A nuclear rotor with a frozen quasiparticle at spin 61/2: bounds from sums of squares

A rigid core with rotational constants a_k = 3, 2, 5 carries a fixed angular momentum j = (0, 0, 9/2). Its energy is Σ a_k (S_k − j_k)², less the constant 101.25. On the 62 states of S = 61/2, with [S_x, S_y] = iS_z,
H = 3 S_x² + 2 S_y² + 5 S_z² − 45 S_z.
Bound the lowest eigenvalue E.

Bounds are rounded outwards (lower ones down, upper ones up). Gaps and percentages come from the printed numbers, unless stated otherwise.

A coherent state along the unit vector n has ⟨S_x²⟩ = 915 n_x² + 15.25, so ⟨H⟩ = 2745 n_x² + 1830 n_y² + 4575 n_z² − 1372.5 n_z + 152.5. At n = (0, √0.9375, 0.25), E ≤ 1810.94. At the unrounded minimum the curvatures of ⟨H⟩/S are 60.000 and 168.75, so harmonic fluctuations would lower its 1810.937 by (√168.75 − √60.000)²/4, to 1804.061 (uncertified). With m the projection on the unrounded best n, the states m = 59/2 and 57/2 lie 114 and 225 above m = 61/2, and |⟨61/2|H|57/2⟩| ≈ 38.8. Mixing m ≥ 57/2 gives E ≤ 1804.440, m ≥ 53/2 gives E ≤ 1803.870, m ≥ 45/2 gives E ≤ 1803.813 and m ≥ 29/2 gives E ≤ 1803.812.

Berezin–Lieb. H is an integral over coherent-state projectors, which resolve the identity, of a function found by S_x → 31.5 n_x and S_x² → 31.5·32 n_x² − 15.75. So E is at least that function's minimum on the sphere. The function is 3024 n_x² + 2016 n_y² + 5040 n_z² − 1417.5 n_z − 157.5. Adding −2016 (n² − 1) and completing squares, E ≥ −157.5 + 2016 − 708.75²/3024 ≥ 1692.38.

Real squares. Adding −2 times the Casimir S_x² + S_y² + S_z² = 960.75 gives H − 1921.5 = S_x² + 3 S_z² − 45 S_z. Completing each square, E ≥ 1921.5 − 22.5²/3 ≥ 1752.75. Equality would need the sharp values S_x = 0 and S_z = 7.5, against ΔS_x ΔS_y ≥ |⟨S_z⟩|/2 = 3.75. Complex squares A†A, with A linear in the spin, could also use the commutators, but here the best of them give only 1752.76.

Diagonalization gives E ≤ 1803.81195, which is about 7.13 below the best coherent state's 1810.937. Gaps are shares of that 7.13. The harmonic estimate is too high by 3.5%. The best sums of squares of polynomials of degree d in the spin give these bounds, beside the (uncertified) moments of their dual solutions. Each row has its own certificate, which isn't printed.
d | operators | E ≥ | gap | ⟨S_x²⟩ | ⟨S_y²⟩ | ⟨S_z²⟩ | ⟨S_z⟩ | time
1 | 4 | 1752.76554 | 716% | 0.02 | 904.50 | 56.24 | 7.50 | 20 ms
2 | 9 | 1803.60314 | 2.9% | 26.14 | 869.07 | 65.54 | 7.57 | 60 ms
3 | 16 | 1803.81180 | 0.0021% | 25.78 | 869.19 | 65.78 | 7.57 | 0.1 s
exact | – | 1803.81194 | – | 25.77 | 869.19 | 65.78 | 7.57 | –

For other spins, with the linear terms multiplied by S/30.5, the energy, that scale and each method's gap are below. The row S = 61/2 uses the figures above, and the others unrounded ones.
S | E ≤ | scale | Berezin–Lieb | real squares | d = 1 | d = 2
15/2 | 129.73 | 1.85 | 1564% | 673% | 673% | 12%
15 | 464.22 | 3.56 | 1568% | 703% | 703% | 6.1%
61/2 | 1803.82 | 7.13 | 1563% | 716% | 716% | 2.9%
61 | 6991.27 | 14.2 | 1561% | 723% | 723% | 1.4%